Replacing the long-range repulsion in a C₁₂H₁₂ hydrocarbon with one square by a short-range lower bound

The molecule is C₁₂H₁₂, with the SMILES C=CC(=C)C=CC1=C(C=C)C=C1. Its 12 carbons, numbered in that order, have one π orbital each, and the 12 bonds are 1–2–3–4, 5–6–7–8–9–10, 11–12, 3–5, 7–12 and 8–11. The Hamiltonian is H = −t Σ hᵢⱼ + U Σ nᵢ↑nᵢ↓ + Σ Vᵢⱼ(nᵢ − 1)(nⱼ − 1), where hᵢⱼ = Σσ (c†ᵢσ cⱼσ + h.c.) hops along a bond. Here t = 2.4 eV and U = 11.26 eV. The geometry is idealized as flat, with bonds of 1.4 Å, regular rings, radial bonds from the rings and 120° angles in the chains; 1–2–3–5, 2–3–5–6, 3–5–6–7, 5–6–7–8 and 7–8–9–10 are trans. The last sum has each pair of atoms once. At r Å apart, Vᵢⱼ is Ohno's form U/√(1 + (Ur/14.4)²) rounded to 0.01 eV, which at the shortest distances gives 7.59 eV at 1.40 Å, 6.11 eV at 1.98 Å and 5.25 eV at 2.425 Å.

E₀ is the lowest energy of this finite Pariser–Parr–Pople model with 12 π electrons. How much of the repulsion can a short-range model keep, while staying below it as an operator?

Bounds are rounded outwards (lower ones down, upper ones up), and the uniform repulsion W is rounded down. Errors come from the printed numbers.

Up to one-body terms the repulsion is ½Σᵢⱼ Vᵢⱼnᵢnⱼ, with Vᵢᵢ = U. Some of its rows are:
atom 1: 11.26, 7.59, 5.25, 4.68, 3.67, 2.87, 2.31, 1.91, 1.74, 1.49, 1.79, 2.10
atom 2: 7.59, 11.26, 7.59, 5.25, 5.25, 3.67, 2.87, 2.27, 2.00, 1.68, 2.13, 2.60
atom 3: 5.25, 7.59, 11.26, 7.59, 7.59, 5.25, 3.67, 2.79, 2.44, 1.98, 2.50, 3.08
atom 4: 4.68, 5.25, 7.59, 11.26, 5.25, 4.68, 3.28, 2.65, 2.46, 1.99, 2.28, 2.65
atom 5: 3.67, 5.25, 7.59, 5.25, 11.26, 7.59, 5.25, 3.60, 2.93, 2.32, 3.24, 4.30
atom 6: 2.87, 3.67, 5.25, 4.68, 7.59, 11.26, 7.59, 4.99, 3.98, 2.93, 3.98, 4.99

Put xᵢ = nᵢ − 1, so that Σxᵢ = 0; all eigenvalues below are on such neutral vectors. If V − W is positive semidefinite on them, dropping ½x·(V − W)x can only lower the energy. This is Onsager's argument, and it leaves the repulsion W and a one-body potential. The simpler model's ground state, tried in the full H, also gives an upper bound. A uniform on-site W can be as large as V's least eigenvalue, 1.723 eV, whose charge pattern is (0.02, −0.05, 0.14, −0.07, −0.19, 0.32, −0.53, 0.52, −0.27, 0.10, −0.31, 0.32). With W = 1.72 eV, the dropped term's mean in H's numerical ground state is spread over V's eigenvectors as follows.

eigenvalue v | ⟨x²⟩ along it | ½(v − 1.72)⟨x²⟩
1.723 | 0.5800 | 0.001
2.031 | 0.6474 | 0.101
2.657 | 0.5688 | 0.266
3.172 | 0.5251 | 0.381
3.821 | 0.4233 | 0.445
4.864 | 0.4006 | 0.630
5.476 | 0.3623 | 0.680
6.770 | 0.1828 | 0.462
9.827 | 0.1184 | 0.480
12.988 | 0.0843 | 0.475
24.091 | 0.0334 | 0.374

A small semidefinite program then chooses, for each of three ranges, a W that is positive semidefinite on neutral vectors and makes that mean nearly least, and V − W ⪰ 0 is checked exactly after rounding. The longest-ranged W is not shown. The table has each entry where some W isn't 0.

atom or pair | V | W on-site | W up to one bond
1 | 11.26 | 3.95 | 5.46
2 | 11.26 | 2.28 | 4.24
3 | 11.26 | −0.01 | 4.47
4 | 11.26 | 4.12 | 6.07
5 | 11.26 | 2.79 | 3.52
6 | 11.26 | 1.86 | 3.80
7 | 11.26 | 0.90 | 3.20
8 | 11.26 | 1.19 | 2.82
9 | 11.26 | 1.50 | 5.72
10 | 11.26 | 4.62 | 7.01
11 | 11.26 | 1.93 | 4.81
12 | 11.26 | 2.46 | 5.52
1–2 | 7.59 | 0 | 1.63
2–3 | 7.59 | 0 | 1.35
3–4 | 7.59 | 0 | 1.75
3–5 | 7.59 | 0 | 1.31
5–6 | 7.59 | 0 | 0.81
6–7 | 7.59 | 0 | 1.10
7–8 | 7.59 | 0 | 0.42
7–12 | 7.59 | 0 | 1.09
8–9 | 7.59 | 0 | 1.21
8–11 | 7.59 | 0 | 0.54
9–10 | 7.59 | 0 | 3.01
11–12 | 7.59 | 0 | 2.03

Each interacting model's energy is certified by Barta's inequality in Lieb's cone of spin-reflection-positive states, in about 15 s. The best determinant found, which breaks spin symmetry with |n↑ − n↓| up to 0.58, gives −22.836 eV, which is 1.510 eV above the last row's upper bound. Errors are measured from that bound, as shares of this correlation energy.

W | largest eigenvalue of V − W | dropped term's mean in H's state | Σ⟨nᵢ↑nᵢ↓⟩ in the simpler model | E₀ ≥ | E₀ ≤ | lower bound's error
none (Hartree) | 24.09 | 7.671 | degenerate | −34.121 | – | 647%
uniform on-site | 22.37 | 4.295 | 2.48 | −29.531 | −23.136 | 343%
on-site | 21.94 | 3.350 | 2.33 | −28.412 | −23.369 | 269%
up to one bond | 16.78 | 1.317 | 2.12 | −25.844 | −24.109 | 99%
up to two bonds | 12.84 | 0.652 | 2.05 | −25.065 | −24.263 | 48%
all of V | 0.00 | 0.000 | 1.96 | −24.347 | −24.346 | –

Cutting V off in the fluctuations x, while keeping the one-body potential, isn't safe. Taking U alone or U and the bonds' Vᵢⱼ as W leaves least eigenvalues of −9.54 and −10.26 eV in V − W, and gives energies of about −14.332 and −35.077 eV, the first of which is above E₀.